Two-photon Rabi model with a Kerr term: can a converged truncation be trusted?

A doublet (σz = ±1, σ₊ = σ₋† = |↑⟩⟨↓|) couples to an untruncated oscillator a. In units of a's quantum,
H = a†a + 10σz + 0.001a†²a² + 0.48(a² + a†²)(σ₊ + σ₋).
Among the states that H connects to |0,↓⟩ (no quanta), the lowest level seems to settle when a few are kept. Is that plateau the sector's ground energy?

Bounds are rounded outwards (lower ones down, upper ones up). Gaps and percentages come from the printed numbers, and the percentage for the plateau is rounded up.

a²σ₊ annihilates |0,↓⟩, and a†²σ₊ and a†²σ₋ alternately generate |0,↓⟩, |2,↑⟩, |4,↓⟩, |6,↑⟩, |8,↓⟩, …. In this chain d(n) = ⟨n|H|n⟩ and β(n) = ⟨n−1|H|n⟩², counting sites from 0.
|4j,↓⟩: d(2j) = 4j − 10 + 0.001(4j)(4j−1) = 0.016j² + 3.996j − 10, β(2j) = 0.2304(4j)(4j−1).
|4j+2,↑⟩: d(2j+1) = (4j+2) + 10 + 0.001(4j+2)(4j+1) = 0.016j² + 4.012j + 12.002, β(2j+1) = 0.2304(4j+2)(4j+1).
Thus d = −10, 12.002, −5.988, 16.03, −1.944, 20.09, 2.132, 24.182, … and β = 0, 0.4608, 2.7648, 6.912, 12.9024, 20.736, 30.4128, 41.9328, ….

Cut after sites 1, 2, 3, 4, 6 and 8, the chain gives the upper bounds −10.02092365, −10.02159512, −10.02164401, −10.02164745, −10.02164783 and −10.02164784.

Further along, a flat wave of alternating sign has about this energy:
n | (d(n) + d(n+1))/2 | β(n+1) | β(n+2) | mean d minus both √β
2 | 5.021 | 6.912 | 12.9024 | −1.20
4 | 9.073 | 20.736 | 30.4128 | −0.995
10 | 21.421 | 106.4448 | 127.1808 | −0.174
20 | 42.641 | 396.7488 | 435.9168 | 1.84
40 | 87.481 | 1530.3168 | 1606.3488 | 8.28
100 | 241.201 | 9354.7008 | 9541.3248 | 46.8
200 | 561.401 | 37140.9408 | 37511.8848 | 175
400 | 1441.801 | 148009.4208 | 148749.0048 | 671

For any weight q > 0, a link can lower the energy by at most qψ(n)² + (β/q)ψ(n−1)², by a completed square. So H ≥ diag R, with R(n) = d(n) − q(n) − β(n+1)/q(n+1) and q(0) = 0. The weights q(2j) = 0.75(4j) and q(2j+1) = 0.96(4j+2) give
R(2j) = 0.016j² + 3.996j − 10 − 0.75(4j) − 0.24(4j+1) = 0.016j² + 0.036j − 10.24,
R(2j+1) = 0.016j² + 4.012j + 12.002 − 0.96(4j+2) − 0.3072(4j+3) = 0.016j² − 1.0568j + 9.1604.
So the lowest energy is E ≥ R(0) = −10.24.

Now keep up to 6 sites exact. For the tail, q(2j) = 0.64(4j) and q(2j+1) = 0.9(4j+2) give
R(2j) = 0.016j² + 3.996j − 10 − 0.64(4j) − 0.256(4j+1) = 0.016j² + 0.412j − 10.256,
R(2j+1) = 0.016j² + 4.012j + 12.002 − 0.9(4j+2) − 0.36(4j+3) = 0.016j² − 1.028j + 9.122.
Beyond site 5, R(n) ≥ R(6) = −8.876 ≥ x = −10.02166, so there the pivots of H − x, eliminated inwards by p(n) = d(n) − x − β(n+1)/p(n+1), are at least q(n). From q(6) = 7.68, rounding down:
p(5): 30.11166 − 30.4128/7.68 → 26.15166
p(4): 8.07766 − 20.736/26.15166 → 7.28474
p(3): 26.05166 − 12.9024/7.28474 → 24.2805
p(2): 4.03366 − 6.912/24.2805 → 3.74898
p(1): 22.02366 − 2.7648/3.74898 → 21.28617
p(0): 0.02166 − 0.4608/21.28617 → 0.00001
All are positive, so E ≥ −10.02166. Each row below is a separate certificate, whose pivots keep more digits than the worked ones. With S = d(0) − E ≈ 0.0216:
last site kept | lower (pivots) | upper (chain cut there) | gap/S | time
1 | −10.0221 | −10.0209 | 0.056 | 3 ms
2 | −10.02193 | −10.02159 | 0.016 | 3 ms
3 | −10.0216497 | −10.0216440 | 2.6e-4 | 5 ms
4 | −10.0216490 | −10.0216474 | 7.4e-5 | 4 ms
5 | −10.021647863 | −10.021647803 | 2.8e-6 | 4 ms

So the plateau is the lowest level, to within 0.0002% of S. The last trial state peaks on site 0, |0,↓⟩, with ⟨a†a⟩ ≈ 0.00285 and ⟨σz⟩ ≈ −0.998 (uncertified). The first bound is short by 1011% of S.